Conserved strings in an Ising model with transverse fields on some sites on a graph of six sites and eight bonds

Each site has a spin ½ with Pauli matrices X, Y, Z, and a string is a product of these. Find the lowest eigenvalue E₀, and the next, of
  (a) H = −Z₁Z₂ − Z₂Z₃ − Z₂Z₄ − Z₂Z₅ − Z₃Z₄ − Z₃Z₅ − Z₄Z₅ − Z₅Z₆ − 4X₄ − 2X₆
  (b) H = Z₁Z₂ + Z₂Z₃ + Z₂Z₄ + 2Z₂Z₅ + 2Z₃Z₄ + 2Z₃Z₅ + 2Z₄Z₅ + 2Z₅Z₆ − 2X₅
  (c) H = −Z₁Z₂ − Z₂Z₃ − Z₂Z₄ + Z₂Z₅ − 3Z₃Z₄ − Z₃Z₅ − Z₄Z₅ − Z₅Z₆ − 3X₆

Lower bounds are rounded down. Percentages come from the rounded numbers as printed.

(a) A sum Σ aP of mutually anticommuting strings squares to Σ a², so it is at least −√(Σ a²). Splitting the terms into such groups,
  −4X₄ − Z₂Z₄ ≥ −√(16 + 1) = −√17
  −2X₆ − Z₅Z₆ ≥ −√(4 + 1) = −√5
  −Z₁Z₂ − Z₂Z₃ − Z₃Z₄ − Z₂Z₅ − Z₃Z₅ − Z₄Z₅ ≥ −6 (term by term)
and E₀ ≥ −6 − √5 − √17 ≥ −12.3592.

The independent strings q₁ = Z₁Z₂, q₂ = Z₂Z₃ and q₃ = Z₂Z₅ commute with each other and with every term, so each can be set to ±1. Since Z₃Z₄ = q₂·Z₂Z₄, Z₄Z₅ = q₃·Z₂Z₄, Z₁Z₂ = q₁, Z₂Z₃ = q₂, Z₂Z₅ = q₃, Z₃Z₅ = q₂q₃,
  H = −q₁ − q₂ − q₃ − q₂q₃ + (−1 − q₂ − q₃)Z₂Z₄ − 4X₄ − Z₅Z₆ − 2X₆.
Here Z₂Z₄ and X₄ anticommute, and Z₅Z₆ and X₆ anticommute, while the two groups commute. In a sector both groups and their product are traceless, so each gives a square root with either sign.

Each row is a sector. Its lowest level is the constant, if any, minus the length of each vector of coefficients.
q₁ q₂ q₃ | constant | coefficients of Z₂Z₄, X₄ | coefficients of Z₅Z₆, X₆ | lowest level
+ + + | −4 | (−3, −4) | (−1, −2) | −9 − √5 ≈ −11.236
+ + − | 0 | (−1, −4) | (−1, −2) | −√5 − √17 ≈ −6.359
+ − + | 0 | (−1, −4) | (−1, −2) | −√5 − √17 ≈ −6.359
+ − − | 0 | (1, −4) | (−1, −2) | −√5 − √17 ≈ −6.359
− + + | −2 | (−3, −4) | (−1, −2) | −7 − √5 ≈ −9.236
− + − | 2 | (−1, −4) | (−1, −2) | 2 − √5 − √17 ≈ −4.359
− − + | 2 | (−1, −4) | (−1, −2) | 2 − √5 − √17 ≈ −4.359
− − − | 2 | (1, −4) | (−1, −2) | 2 − √5 − √17 ≈ −4.359

Each choice of the q's and of the roots' signs holds two states. So E₀ = −9 − √5 ≈ −11.2361, with two states. The next level is −7 − √5, and the gap is 2. The first bound was 10% too low.

(b) Grouping the terms,
  −2X₅ + 2Z₂Z₅ ≥ −√(4 + 4) = −2√2
  Z₁Z₂ + Z₂Z₃ + Z₂Z₄ + 2Z₃Z₄ + 2Z₃Z₅ + 2Z₄Z₅ + 2Z₅Z₆ ≥ −11 (term by term)
and E₀ ≥ −11 − 2√2 ≥ −13.8285.

The independent strings q₁ = Z₁Z₂, q₂ = Z₂Z₃, q₃ = Z₂Z₄ and q₄ = Z₂Z₆ commute with each other and with every term, so each can be set to ±1. Since Z₃Z₅ = q₂·Z₂Z₅, Z₄Z₅ = q₃·Z₂Z₅, Z₅Z₆ = q₄·Z₂Z₅, Z₁Z₂ = q₁, Z₂Z₃ = q₂, Z₂Z₄ = q₃, Z₃Z₄ = q₂q₃,
  H = q₁ + q₂ + q₃ + 2q₂q₃ + (2 + 2q₂ + 2q₃ + 2q₄)Z₂Z₅ − 2X₅.
Here Z₂Z₅ and X₅ anticommute. In a sector their sum is traceless, and gives a square root with either sign.

q₁ q₂ q₃ q₄ | constant | coefficients of Z₂Z₅, X₅ | lowest level
+ + + + | 5 | (8, −2) | 5 − 2√17 ≈ −3.246
+ + + − | 5 | (4, −2) | 5 − 2√5 ≈ 0.528
+ + − + | −1 | (4, −2) | −1 − 2√5 ≈ −5.472
+ + − − | −1 | (0, −2) | −3
+ − + + | −1 | (4, −2) | −1 − 2√5 ≈ −5.472
+ − + − | −1 | (0, −2) | −3
+ − − + | 1 | (0, −2) | −1
+ − − − | 1 | (−4, −2) | 1 − 2√5 ≈ −3.472
− + + + | 3 | (8, −2) | 3 − 2√17 ≈ −5.246
− + + − | 3 | (4, −2) | 3 − 2√5 ≈ −1.472
− + − + | −3 | (4, −2) | −3 − 2√5 ≈ −7.472
− + − − | −3 | (0, −2) | −5
− − + + | −3 | (4, −2) | −3 − 2√5 ≈ −7.472
− − + − | −3 | (0, −2) | −5
− − − + | −1 | (0, −2) | −3
− − − − | −1 | (−4, −2) | −1 − 2√5 ≈ −5.472

Each choice of the q's and of the roots' signs holds two states. So E₀ = −3 − 2√5 ≈ −7.4721, with four states. The next level is −1 − 2√5, and the gap is 2. The first bound was 85% too low.

(c) Grouping the terms,
  −3X₆ − Z₅Z₆ ≥ −√(9 + 1) = −√10
  −Z₁Z₂ − Z₂Z₃ − Z₂Z₄ − 3Z₃Z₄ + Z₂Z₅ − Z₃Z₅ − Z₄Z₅ ≥ −9 (term by term)
and E₀ ≥ −9 − √10 ≥ −12.1623.

The independent strings q₁ = Z₁Z₂, q₂ = Z₂Z₃, q₃ = Z₂Z₄ and q₄ = Z₂Z₅ commute with each other and with every term, so each can be set to ±1. Since Z₁Z₂ = q₁, Z₂Z₃ = q₂, Z₂Z₄ = q₃, Z₂Z₅ = q₄, Z₃Z₄ = q₂q₃, Z₃Z₅ = q₂q₄, Z₄Z₅ = q₃q₄,
  H = −q₁ − q₂ − q₃ + q₄ − 3q₂q₃ − q₂q₄ − q₃q₄ − Z₅Z₆ − 3X₆.
Here Z₅Z₆ and X₆ anticommute. In a sector their sum is traceless, and gives a square root with either sign.

q₁ q₂ q₃ q₄ | constant | coefficients of Z₅Z₆, X₆ | lowest level
+ + + + | −7 | (−1, −3) | −7 − √10 ≈ −10.162
+ + + − | −5 | (−1, −3) | −5 − √10 ≈ −8.162
+ + − + | 3 | (−1, −3) | 3 − √10 ≈ −0.162
+ + − − | 1 | (−1, −3) | 1 − √10 ≈ −2.162
+ − + + | 3 | (−1, −3) | 3 − √10 ≈ −0.162
+ − + − | 1 | (−1, −3) | 1 − √10 ≈ −2.162
+ − − + | 1 | (−1, −3) | 1 − √10 ≈ −2.162
+ − − − | −5 | (−1, −3) | −5 − √10 ≈ −8.162
− + + + | −5 | (−1, −3) | −5 − √10 ≈ −8.162
− + + − | −3 | (−1, −3) | −3 − √10 ≈ −6.162
− + − + | 5 | (−1, −3) | 5 − √10 ≈ 1.838
− + − − | 3 | (−1, −3) | 3 − √10 ≈ −0.162
− − + + | 5 | (−1, −3) | 5 − √10 ≈ 1.838
− − + − | 3 | (−1, −3) | 3 − √10 ≈ −0.162
− − − + | 3 | (−1, −3) | 3 − √10 ≈ −0.162
− − − − | −3 | (−1, −3) | −3 − √10 ≈ −6.162

Each choice of the q's and of the roots' signs holds two states. So E₀ = −7 − √10 ≈ −10.1623, with two states. The next level is −5 − √10, and the gap is 2. The first bound was 20% too low.